Three Coulomb attractions of strengths 6, 2 and 3 between masses 1, 2 and ∞

In the 3D continuum (ħ = 1), three particles with masses 1, 2 and ∞ have
H = p₁²/2 + p₂²/4 − 6/r₁₂ − 2/r₁₃ − 3/r₂₃.
E is the bottom of the spectrum, with particle 3 fixed.

Final and intermediate bounds are rounded outwards (lower ones down, upper ones up), with their coefficients rounded in the safe direction and the minima after the result to the nearest. Gaps come from the printed bounds.

1. Pairs. If the momentum k is conjugate to a separation r, then ak² − g/r is a hydrogen atom, so at least −g²/(4a). A sum of such terms is at least the sum of their minima. If each particle splits its kinetic energy equally among its pairs, they get a = 3/8, 1/4, 1/8, and E ≥ −(36/(3/8) + 4/(1/4) + 9/(1/8))/4 = −46.

2. Better shares. Each of these momenta is conjugate to its pair's separation, and is squared using p₃ as a name for −p₁ − p₂:
k₁₂ = 0.71p₁ − 0.29p₂, k₁₂² = 0.71p₁² + 0.29p₂² − 0.2059p₃²
k₁₃ = 0.8p₁ − p₃/5, k₁₃² = 0.8p₁² − 0.16p₂² + p₃²/5
k₂₃ = 0.6p₂ − 0.4p₃, k₂₃² = −0.24p₁² + 0.6p₂² + 0.4p₃²
The kinetic energy is at least 0.56k₁₂² + 0.186k₁₃² + 0.195k₂₃², term by term:
p₁²: 0.71·0.56 + 0.8·0.186 − 0.24·0.195 ≤ 1/2
p₂²: 0.29·0.56 − 0.16·0.186 + 0.6·0.195 ≤ 1/4
p₃²: −0.2059·0.56 + 0.2·0.186 + 0.4·0.195 ≤ 0
So E ≥ −(36/0.56 + 4/0.186 + 9/0.195)/4 ≥ −32.99.

3. Local energy. The positive ψ = exp(−4r₁₂ − 2r₁₃ − 6r₂₃) cancels every 1/r, and by Barta's inequality E is at least the least value of
Hψ/ψ = −12 − 2 − 9 − 8·cos θ₁ − 12·cos θ₂,
where θᵢ is the triangle's angle at i. The cosine terms are largest on a line with particle 3 in the middle, where they give 12 + 8 = 20. So E ≥ −43.

4. A trial state. Any state's mean energy bounds E from above. Put r₁₂ = x + y, r₁₃ = x + z, r₂₃ = y + z, with volume r₁₂r₁₃r₂₃ dx dy dz. For the weight exp(−αx − βy − γz), let Π = αβγ. In units of 1/Π³, the overlap (the integral of 1) is 2(α + β + γ)(αβ + αγ + βγ) − 4Π, and the integral of 1/r₁₂ is 2α²β² + (α + β + γ)Π. By parts, ψ = e^(−F) has ⟨p²⟩ = ⟨∇²F⟩/2. Take ψ = exp(−r₁₂/2 − r₁₃/2 − r₂₃).
ψ² has (α, β, γ) = (2, 3, 3), Π = 18 and overlap 2·8·21 − 4·18 = 264. 1/r₁₂ gives 2·6² + 144 = 216, 1/r₁₃ gives 2·6² + 144 = 216 and 1/r₂₃ gives 2·9² + 144 = 306.
Then p₁² gives (1/2)·216 + (1/2)·216 = 216 and p₂² gives (1/2)·216 + 306 = 414. The kinetic energy is (1/2)·216 + (1/4)·414 = 423/2 and the net attraction is 6·216 + 2·216 + 3·306 = 2646.
Multiplying the exponents by λ gives ⟨H⟩ ≤ 0.80114λ² − 10.022λ. At λ ≈ 6.255, E ≤ −10.022²/(4·0.80114) ≤ −31.34.

Result: −32.99 ≤ E ≤ −31.34. Relative to the trial state's total binding, 31.34, the gaps are 46.8% (equal shares), 5.3% (tuned shares) and 37.2% (local energy). A large basis gives −31.65 (uncertified), 1.34 above the lower bound and 0.31 below the upper.

Since ⟨k²⟩ ≥ ⟨1/r⟩², step 2 also shows that the true ground state has Σ a(⟨1/r⟩ − g/(2a))² ≤ 32.99 − 31.34 = 1.65. Hence
⟨1/r₁₂⟩ lies within √(1.65/0.56) of 6/(2·0.56), so between 3.64 and 7.08; the trial state has 5.12.
⟨1/r₁₃⟩ lies within √(1.65/0.186) of 2/(2·0.186), so between 2.39 and 8.36; the trial state has 5.12.
⟨1/r₂₃⟩ lies within √(1.65/0.195) of 3/(2·0.195), so between 4.78 and 10.61; the trial state has 7.25.

Second case. Three particles with masses 1, 2 and ∞ have
H = p₁²/2 + p₂²/4 − 6/r₁₂ − 4/r₁₃ − 1/r₂₃.

1. Pairs. If each particle splits its kinetic energy equally among its pairs, they get a = 3/8, 1/4, 1/8, and E ≥ −(36/(3/8) + 16/(1/4) + 1/(1/8))/4 = −42.

2. Better shares. Each of these momenta is conjugate to its pair's separation, and is squared using p₃ as a name for −p₁ − p₂:
k₁₂ = 0.52p₁ − 0.48p₂, k₁₂² = 0.52p₁² + 0.48p₂² − 0.2496p₃²
k₁₃ = 2p₁/3 − p₃/3, k₁₃² = 2p₁²/3 − 2p₂²/9 + p₃²/3
k₂₃ = 2p₂/3 − p₃/3, k₂₃² = −2p₁²/9 + 2p₂²/3 + p₃²/3
The kinetic energy is at least 0.563k₁₂² + 0.338k₁₃² + 0.0823k₂₃², term by term:
p₁²: 0.52·0.563 + (2/3)·0.338 − (2/9)·0.0823 ≤ 1/2
p₂²: 0.48·0.563 − (2/9)·0.338 + (2/3)·0.0823 ≤ 1/4
p₃²: −0.2496·0.563 + (1/3)·0.338 + (1/3)·0.0823 ≤ 0
So E ≥ −(36/0.563 + 16/0.338 + 1/0.0823)/4 ≥ −30.86.

3. Local energy. The positive ψ = exp(−4r₁₂ − 4r₁₃ − 2r₂₃) cancels every 1/r, and by Barta's inequality E is at least the least value of
Hψ/ψ = −12 − 8 − 1 − 16·cos θ₁ − 4·cos θ₂,
where θᵢ is the triangle's angle at i. The cosine terms are largest on a line with particle 3 in the middle, where they give 16 + 4 = 20. So E ≥ −41.

4. A trial state. Take ψ = exp(−r₁₂ − 3r₁₃/2 − 3r₂₃/2).
ψ² has (α, β, γ) = (5, 5, 6), Π = 150 and overlap 2·16·85 − 4·150 = 2120. 1/r₁₂ gives 2·25² + 2400 = 3650, 1/r₁₃ gives 2·30² + 2400 = 4200 and 1/r₂₃ gives 2·30² + 2400 = 4200.
Then p₁² gives 3650 + (3/2)·4200 = 9950 and p₂² gives 3650 + (3/2)·4200 = 9950. The kinetic energy is (1/2)·9950 + (1/4)·9950 = 14925/2 and the net attraction is 6·3650 + 4·4200 + 4200 = 42900.
Multiplying the exponents by λ gives ⟨H⟩ ≤ 3.5201λ² − 20.235λ. At λ ≈ 2.874, E ≤ −20.235²/(4·3.5201) ≤ −29.07.

Result: −30.86 ≤ E ≤ −29.07. Relative to the trial state's total binding, 29.07, the gaps are 44.5% (equal shares), 6.2% (tuned shares) and 41.0% (local energy). A large basis gives −29.46 (uncertified).

In the trial state at λ = 2.874, ⟨p₁²⟩ ≈ 38.767, ⟨p₂²⟩ ≈ 38.767 and ⟨p₃²⟩ ≈ 49.092. The pair terms of step 2 then average:
12: 0.563·26.514 − 6·4.9482 ≈ −14.76, against the minimum −15.99
13: 0.338·33.594 − 4·5.6938 ≈ −11.42, against the minimum −11.83
23: 0.0823·33.594 − 5.6938 ≈ −2.93, against the minimum −3.04

Third case. Three particles with masses 1, 2 and ∞ have
H = p₁²/2 + p₂²/4 − 6/r₁₂ − 4/r₁₃ − 3/r₂₃.

1. Pairs. If each particle splits its kinetic energy equally among its pairs, they get a = 3/8, 1/4, 1/8, and E ≥ −(36/(3/8) + 16/(1/4) + 9/(1/8))/4 = −58.

2. Better shares. Each of these momenta is conjugate to its pair's separation, and is squared using p₃ as a name for −p₁ − p₂:
k₁₂ = 5p₁/8 − 3p₂/8, k₁₂² = 5p₁²/8 + 3p₂²/8 − 15p₃²/64
k₁₃ = 0.8p₁ − p₃/5, k₁₃² = 0.8p₁² − 0.16p₂² + p₃²/5
k₂₃ = 2p₂/3 − p₃/3, k₂₃² = −2p₁²/9 + 2p₂²/3 + p₃²/3
The kinetic energy is at least 22k₁₂²/45 + 65k₁₃²/224 + 19k₂₃²/112, term by term:
p₁²: (5/8)(22/45) + 0.8·(65/224) − (2/9)(19/112) = 1/2
p₂²: (3/8)(22/45) − 0.16·(65/224) + (2/3)(19/112) = 1/4
p₃²: −(15/64)(22/45) + 0.2·(65/224) + (1/3)(19/112) = 0
So E ≥ −(36/(22/45) + 16/(65/224) + 9/(19/112))/4 ≥ −45.46.

3. Local energy. The positive ψ = exp(−4r₁₂ − 4r₁₃ − 6r₂₃) cancels every 1/r, and by Barta's inequality E is at least the least value of
Hψ/ψ = −12 − 8 − 9 − 16·cos θ₁ − 12·cos θ₂,
where θᵢ is the triangle's angle at i. The cosine terms are largest on a line with particle 3 in the middle, where they give 16 + 12 = 28. So E ≥ −57.

4. A trial state. Take ψ = exp(−3r₁₂/2 − 5r₁₃/2 − 7r₂₃/2).
ψ² has (α, β, γ) = (8, 10, 12), Π = 960 and overlap 2·30·296 − 4·960 = 13920. 1/r₁₂ gives 2·80² + 28800 = 41600, 1/r₁₃ gives 2·96² + 28800 = 47232 and 1/r₂₃ gives 2·120² + 28800 = 57600.
Then p₁² gives (3/2)·41600 + (5/2)·47232 = 180480 and p₂² gives (3/2)·41600 + (7/2)·57600 = 264000. The kinetic energy is (1/2)·180480 + (1/4)·264000 = 156240 and the net attraction is 6·41600 + 4·47232 + 3·57600 = 611328.
Multiplying the exponents by λ gives ⟨H⟩ ≤ 11.225λ² − 43.917λ. At λ ≈ 1.956, E ≤ −43.917²/(4·11.225) ≤ −42.95.

Result: −45.46 ≤ E ≤ −42.95. Relative to the trial state's total binding, 42.95, the gaps are 35.0% (equal shares), 5.8% (tuned shares) and 32.7% (local energy). A large basis gives −43.32 (uncertified).

In the trial state at λ = 1.956, ⟨p₁²⟩ ≈ 49.605, ⟨p₂²⟩ ≈ 72.561 and ⟨p₃²⟩ ≈ 87.865. The pair terms of step 2 then average:
12: (22/45)·37.620 − 6·5.8455 ≈ −16.68, against the minimum −18.41
13: (65/224)·45.647 − 4·6.6369 ≈ −13.30, against the minimum −13.78
23: (19/112)·66.639 − 3·8.0938 ≈ −12.98, against the minimum −13.26